Temple and Lehmann bounds for a shifted logarithmic potential in the p wave

In the continuum in three dimensions, H = −∇² + V(r) (ħ = 1, mass ½), with V(r) = 0.5 ln(1 + r). Bound the lowest level E with ℓ = 1, using N-term polynomials in r times r² e^(−0.5r) or in r² times r² e^(−0.04r²) as reduced radial functions. Errors are relative to the kinetic energy.

Bounds are rounded outwards (lower ones down, upper ones up), and Temple's parameter ρ is rounded down. Errors and the gap come from the printed numbers.

Temple's bound, E ≥ ⟨H⟩ − σ²/(ρ − ⟨H⟩) with σ² = ⟨H²⟩ − ⟨H⟩², follows from (H − E)(H − ρ) ≥ 0. It needs a ρ above ⟨H⟩ and no higher than the rest of this sector's spectrum. Interval arithmetic shows V + 2/r² ≥ 1.4374 + 0.01748304/sinh²(0.12r) − 0.742896 sech²(0.12r). That Pöschl–Teller potential, a constant plus α²s(s − 1)/sinh²(αr) − α²b(b + 1) sech²(αr) with α = 0.12, s = 1.71 and b = 6.7, adds −α²(b − s − 2n)² to that constant for n nodes. It therefore has its second level at 1.4374 − (0.12·2.99)² ≈ 1.3087, so take ρ = 1.3. For reference, node counting gives 1.097412058 < E < 1.097412059, with a kinetic energy near 0.206. The tables give the N-term Ritz upper bound, that state's variance and Temple bound, and Lehmann's lower bound. Brackets give errors from the middle of the node count's interval.

For u = r² e^(−0.5r), Hu/u = 2/r − 0.25 + 0.5 ln(1 + r). ⟨1/r⟩ = 1/4 = 0.25 and ⟨ln(1 + r)⟩ ≈ 1.72363, so ⟨H⟩ ≈ 1.111815. The square is 4/r² − 1/r + 0.0625 + 0.25 ln²(1 + r) + 2 ln(1 + r)/r − 0.25 ln(1 + r), so ⟨H²⟩ ≈ 0.3333333 − 0.2500000 + 0.0625000 + 0.7775132 + 0.7660579 − 0.4309076 ≈ 1.258497 and σ² ≈ 0.022364. Temple subtracts 0.022364/0.18818 ≈ 0.11884.
With u normalized and ru added, the matrices of 1, H and H² are S ≈ [[1, 5], [5, 30]], H ≈ [[1.11182, 5.46332], [5.46332, 33.8757]] and G ≈ [[1.2585, 5.9302], [5.9302, 38.4968]]. From the unrounded entries, Ritz's equation is λ² − 2.519387λ + 1.563126 ≈ 0. Lehmann's bound, the best Temple bound in the span, is the root below ρ of det(G − ρH − λ(H − ρS)), here λ² − 3.893900λ + 3.065060 ≈ 0.
N | Ritz | its σ² | its Temple bound | Lehmann
1 | 1.112 (7.1%) | 0.0224 | 0.992 (51%) | 0.992 (51%)
2 | 1.1058 (4.1%) | 0.00800 | 1.064 (16%) | 1.0951 (1.1%)
3 | 1.09787 (0.22%) | 0.000253 | 1.09661 (0.39%) | 1.09690 (0.25%)
4 | 1.09754 (0.062%) | 0.000470 | 1.0952 (1.1%) | 1.09690 (0.25%)
6 | 1.0974174 (0.0026%) | 7.53×10⁻⁶ | 1.097380 (0.016%) | 1.097398 (0.0068%)
8 | 1.09741231 (0.00012%) | 1.64×10⁻⁶ | 1.0974042 (0.0038%) | 1.0974097 (0.0011%)
At N = 8 (1.6 s), the Ritz state's innermost 1% of probability carries 84% of σ², and its outermost 1% carries 4%. The node count's ρ = 1.319 would take Lehmann's bound to 1.0974101 (0.00095%).

For u = r² e^(−0.04r²), Hu/u = 0.4 − 0.0064r² + 0.5 ln(1 + r). ⟨r²⟩ = 125/4 = 31.25 and ⟨ln(1 + r)⟩ ≈ 1.8048954, so ⟨H⟩ ≈ 1.1024477. The square is 0.16 − 0.00512r² + 0.00004096r⁴ + 0.25 ln²(1 + r) + 0.4 ln(1 + r) − 0.0064r² ln(1 + r), so ⟨H²⟩ ≈ 0.1600000 − 0.1600000 + 0.0560000 + 0.8345795 + 0.7219582 − 0.3941165 ≈ 1.2184212 and σ² ≈ 0.0030303. Temple subtracts 0.0030303/0.19755 ≈ 0.01534.
Adding r²u gives S ≈ [[1, 31.25], [31.25, 1367.19]], H ≈ [[1.10245, 34.5403], [34.5403, 1610.39]] and G ≈ [[1.21842, 38.2971], [38.2971, 1921.21]]. From the unrounded entries, Ritz's equation is λ² − 2.454704λ + 1.490771 ≈ 0. Lehmann's is λ² − 2.596251λ + 1.640623 ≈ 0.
N | Ritz | its σ² | its Temple bound | Lehmann
1 | 1.1025 (2.5%) | 0.00303 | 1.087 (5.1%) | 1.087 (5.1%)
2 | 1.1024 (2.4%) | 0.00301 | 1.087 (5.1%) | 1.087 (5.1%)
3 | 1.09816 (0.36%) | 0.000923 | 1.0935 (1.9%) | 1.0944 (1.5%)
4 | 1.097944 (0.26%) | 0.000717 | 1.0943 (1.5%) | 1.0947 (1.3%)
6 | 1.09754 (0.062%) | 0.000257 | 1.0962 (0.59%) | 1.0963 (0.54%)
8 | 1.097452 (0.019%) | 0.000117 | 1.09687 (0.26%) | 1.09690 (0.25%)
At N = 8 (1.5 s), the Ritz state's innermost 1% of probability carries 52% of σ², and its outermost 1% carries 7%.

With ρ = 1.3, the tables give at best 1.0974097 ≤ E ≤ 1.09741231, a gap of 0.0013%.